An entropy bound for a polygonal well

(a) A particle in the plane has H = −∇² + N (ħ²/2m = 1), where N = max[y − x, −x − 3y, x − 3y, 3x − y]. Enclose its lowest energy E₀.
(b) As in (a), with N = max[y − x, −x − 3y, x − 3y, 4x − y].
(c) As in (a), with N = max[y − x, −x − 3y, x − 3y, 6x − y].

Bounds are rounded outwards (lower ones down, upper ones up). Percentage gaps come from the rounded numbers as printed.

(a) Cut the polygon N ≤ 1 into triangles from the origin. The polygon's sides are
  y − x = 1 from (1, 2) to (−1, 0): area 1, |∇N|² = 2
  −x − 3y = 1 from (−1, 0) to (0, −1/3): area 1/6, |∇N|² = 10
  x − 3y = 1 from (0, −1/3) to (1/4, −1/4): area 1/24, |∇N|² = 10
  3x − y = 1 from (1/4, −1/4) to (1, 2): area 3/8, |∇N|² = 10
So its area is A = 1 + 1/6 + 1/24 + 3/8 = 19/12, and |∇N|² has the mean μ = (2 + 5/3 + 5/12 + 15/4)/(19/12) = 94/19.

The logarithmic Sobolev inequality and Gibbs's principle give βE₀ ≥ 2 + ln(πβ/Z) for every β > 0, where Z = ∫exp(−βN) = 2A/β². The best β makes the right side 3. The logarithmic Sobolev bound is E₀ ≥ 3(π/(2eA))^(1/3) = 3(6π/(19e))^(1/3) > 2.14.

The state exp(−aN²/2) has the energy μa + √(π/(4a)). The best width of the trial state gives E₀ ≤ 3(πμ/16)^(1/3) = 3(47π/152)^(1/3) < 2.98.

So 2.14 ≤ E₀ ≤ 2.98, a gap of 28% of the upper bound. A grid gives about 2.39 (uncertified).

(b) The polygon's sides are
  y − x = 1 from (2/3, 5/3) to (−1, 0): area 5/6, |∇N|² = 2
  −x − 3y = 1 from (−1, 0) to (0, −1/3): area 1/6, |∇N|² = 10
  x − 3y = 1 from (0, −1/3) to (2/11, −3/11): area 1/33, |∇N|² = 10
  4x − y = 1 from (2/11, −3/11) to (2/3, 5/3): area 8/33, |∇N|² = 17
So its area is A = 5/6 + 1/6 + 1/33 + 8/33 = 14/11, and |∇N|² has the mean μ = (5/3 + 5/3 + 10/33 + 136/33)/(14/11) = 128/21.

The logarithmic Sobolev bound is E₀ ≥ 3(π/(2eA))^(1/3) = 3(11π/(28e))^(1/3) > 2.30.

The best width of the trial state gives E₀ ≤ 3(πμ/16)^(1/3) = 3(8π/21)^(1/3) < 3.19.

So 2.30 ≤ E₀ ≤ 3.19, a gap of 28% of the upper bound. A grid gives about 2.55 (uncertified).

(c) The polygon's sides are
  y − x = 1 from (2/5, 7/5) to (−1, 0): area 7/10, |∇N|² = 2
  −x − 3y = 1 from (−1, 0) to (0, −1/3): area 1/6, |∇N|² = 10
  x − 3y = 1 from (0, −1/3) to (2/17, −5/17): area 1/51, |∇N|² = 10
  6x − y = 1 from (2/17, −5/17) to (2/5, 7/5): area 12/85, |∇N|² = 37
So its area is A = 7/10 + 1/6 + 1/51 + 12/85 = 262/255, and |∇N|² has the mean μ = (7/5 + 5/3 + 10/51 + 444/85)/(262/255) = 1082/131.

The logarithmic Sobolev bound is E₀ ≥ 3(π/(2eA))^(1/3) = 3(255π/(524e))^(1/3) > 2.47.

The best width of the trial state gives E₀ ≤ 3(πμ/16)^(1/3) = 3(541π/1048)^(1/3) < 3.53.

So 2.47 ≤ E₀ ≤ 3.53, a gap of 30% of the upper bound. A grid gives about 2.75 (uncertified).